A moment bootstrap for the t–J model on the breathing kagome lattice at n = 1/3

Spin-½ electrons move on an infinite two-dimensional lattice with sites A, B and C in each cell, and the operators c are projected so that no site is doubly occupied. Each cell's bonds, with the far end's cell offset in brackets, are of two types:
  α (up triangles): A–B, A–C, B–C, with t = 1, J = 0.2
  β (down triangles): B–A(1,0), C–A(0,1), B–C(1,−1), with t = 0.3, J = 0.02
Each site has four bonds.

  H = Σ_bonds [−t T_ij + J(S_i·S_j − (1/4) n_i n_j)],

with T_ij = Σ_σ (c†_iσ c_jσ + h.c.), n_i = n_i↑ + n_i↓ and S_i the spin at i. There are n = 1/3 electrons per site, or 1 per cell, and e is the ground-state energy per site. Which families of operators raise the lower bound on e most?

Bounds on e are rounded outwards (lower ones down, upper ones up). Gaps and percentages come from the rounded bounds.

For any operators O_a, the matrix ⟨O_a† O_b⟩ is positive semidefinite. The expectation values (moments) of a ground state averaged over the symmetries of H obey this. So the least energy of all symmetric moments that do, and that have the given density, is a lower bound, which a sum of squares certifies. Sites are named by position, so B10 is site B of cell (1,0). The equation of motion
  [c↑(A11), H] = −0.3 [c↑(B01) + c↑(C10)] − [c↑(B11) + c↑(C11)] − 0.005 [n(B01) + n(C10)] c↑(A11) + 0.01([S(B01) + S(C10)]·σ c(A11))↑ + 0.15 n(A11) [c↑(B01) + c↑(C10)] − 0.3(S(A11)·σ [c(B01) + c(C10)])↑ − 0.05 [n(B11) + n(C11)] c↑(A11) + 0.1([S(B11) + S(C11)]·σ c(A11))↑ + 0.5 n(A11) [c↑(B11) + c↑(C11)] − (S(A11)·σ [c(B11) + c(C11)])↑
suggests which O to try, with σ the Pauli matrices.

Positive density matrices on single bonds, kept throughout, give e ≥ −0.86667. At that optimum the amplitudes g = ⟨c†_i↑ c_j↑⟩ around a site have Σg² = 4 × 0.1667² ≈ 0.111, within Pauli's limit ⟨n↑⟩(1 − ⟨n↑⟩) = 0.167 × 0.833 ≈ 0.139. Operators are taken from windows: those of radius 0 to 5, counted in bonds, around the site A00 hold 1, 5, 13, 27, 45 and 67 sites. Taking as O every c_i and c†_i in the largest window gives −0.74145. That optimum has Σg² = 2 × 0.161² + 2 × 0.075² ≈ 0.063. The site is empty, spin up or spin down with probabilities 0.667, 0.1665 and 0.1665, and Cauchy–Schwarz limits Σg² to 0.667 × 0.1665 ≈ 0.111. With windows of radius 0, 1, 2, 3 and 5 this bound is −0.86667, −0.86667, −0.75891, −0.74704 and −0.74145.

Upper bounds come from trial states. Uncorrelated sites, filled at random, have energy −11/1800. A Fermi sea with one fixed spin direction on each site (a net spin of 0.17 per site) gives e ≤ −0.68098. Separate strips holding 5/6 of the bonds, in matrix-product states of bond dimension 50, give e ≤ −0.67807. A gap is the distance from a lower bound to −0.68098, relative to the energy −11/1800 + 0.68098 ≈ 0.67487 gained over the uncorrelated sites.

Each round now tries every remaining family and keeps the best. One-site operators fill the window of radius 2, and the others that of radius 1, which has 6 bonds. Here a pair i, j is a bond; a triple i, j, k is any three connected sites; l is two bonds from i; ñ_i = n_i − 2/3. Adjoints and all spin components are included. The 5-site ρ is the density matrix of the sites A00 B00 C00 A01 B01. A ground state also has ⟨[H, O]⟩ = 0, which is tried for number-conserving O of low degree whose equation needs no new moments. Trials above a size limit were skipped. Each entry is the rise of the rounded lower bound, in percent of the distance 0.06047 from −0.74145 to the upper bound, and 0 stands for anything under 0.05.
family | new moments at first | round 1 | round 2 | round 3 | round 4
{n_i, S_i, c†_i c_j} | 80 | 18.3 | 0.6 | 0 | 0
c_i c_j | 14 | 0 | 0 | 0 | 0
ñ_i c_j | 172 | 38.5 | 1.7 | 1.0 | kept
S_i c_j | 186 | 64.8 | kept | kept | kept
S_i S_j | 15 | 0 | 0 | 0 | 0
c†_i c_j c_k | 979 | 54.2 | 4.6 | kept | kept
ñ_i ñ_j c_k | 492 | 2.3 | 0.4 | not tried | not tried
ñ_i c_l | 256 | 0 | 0 | 0.3 | not tried
S_i c_l | 264 | 0 | 1.0 | 0.5 | not tried
S_i S_l | 9 | 0 | 0 | 0 | 0
5-site ρ | 539 | 23.4 | 1.9 | not tried | not tried
⟨[H, O]⟩ = 0 | 0 | no equations | no equations | no equations | 0.2
Once S_i c_j is in, the gain from S_i c_l grows from 0% to 1.0%. Most of what c†_i c_j c_k offered in round 1 is also supplied by S_i c_j. Most of what ñ_i c_j offered in round 1 is also supplied by S_i c_j.

In the ladder each row adds to those above it. The last columns are some uncertified means at one optimum. Sums and limits use their unrounded values.
added | moments | largest matrix | seconds for this solve alone | lower bound | gap | T_ij on α | S_i·S_j on α | T_ij on β | S_i·S_j on β | n_i n_j on β | Σg² | its Cauchy–Schwarz limit
bonds only | 7 | 2 | <0.1 | −0.86667 | 28% | 0.667 | 0.000 | 0.667 | 0.000 | 0.000 | 0.111 | 0.111
c_i | 75 | 67 | 0.2 | −0.74145 | 9.0% | 0.645 | −0.008 | 0.301 | −0.137 | 0.183 | 0.063 | 0.111
S_i c_j | 261 | 79 | 0.3 | −0.70224 | 3.2% | 0.631 | −0.004 | 0.230 | 0.003 | 0.104 | 0.056 | 0.111
c†_i c_j c_k | 1236 | 115 | 3 | −0.69947 | 2.7% | 0.634 | −0.003 | 0.212 | −0.003 | 0.101 | 0.056 | 0.111
ñ_i c_j | 1412 | 127 | 5 | −0.69887 | 2.7% | 0.635 | −0.002 | 0.207 | −0.006 | 0.103 | 0.056 | 0.111
⟨[H, O]⟩ = 0 | 1412 | 127 | 5 | −0.69873 | 2.6% | 0.638 | −0.003 | 0.198 | −0.006 | 0.103 | 0.056 | 0.111

From the bound −0.69873 after round 4, leaving out c_i costs 0.03496; S_i c_j costs 0.00390; c†_i c_j c_k costs 0.00238; ñ_i c_j costs 0.00074; ⟨[H, O]⟩ = 0 costs 0.00014.

The gap 0.01775 of the best bound splits among the terms of H by the difference of their uncertified means:
term | coefficient per site | mean in the bound | in the best trial state | part of the gap
T_ij on α bonds | −1 | 0.6376 | 0.6513 | −0.0137
S_i·S_j on α bonds | 0.2 | −0.0028 | 0.0013 | 0.0008
n_i n_j on α bonds | −0.05 | 0.0113 | 0.0051 | 0.0003
T_ij on β bonds | −0.3 | 0.1980 | 0.0991 | 0.0297
S_i·S_j on β bonds | 0.02 | −0.0058 | 0.0272 | 0.0007
n_i n_j on β bonds | −0.005 | 0.1033 | 0.1087 | −0.00003

Result: −0.69873 ≤ e ≤ −0.68098, a gap of 2.6%.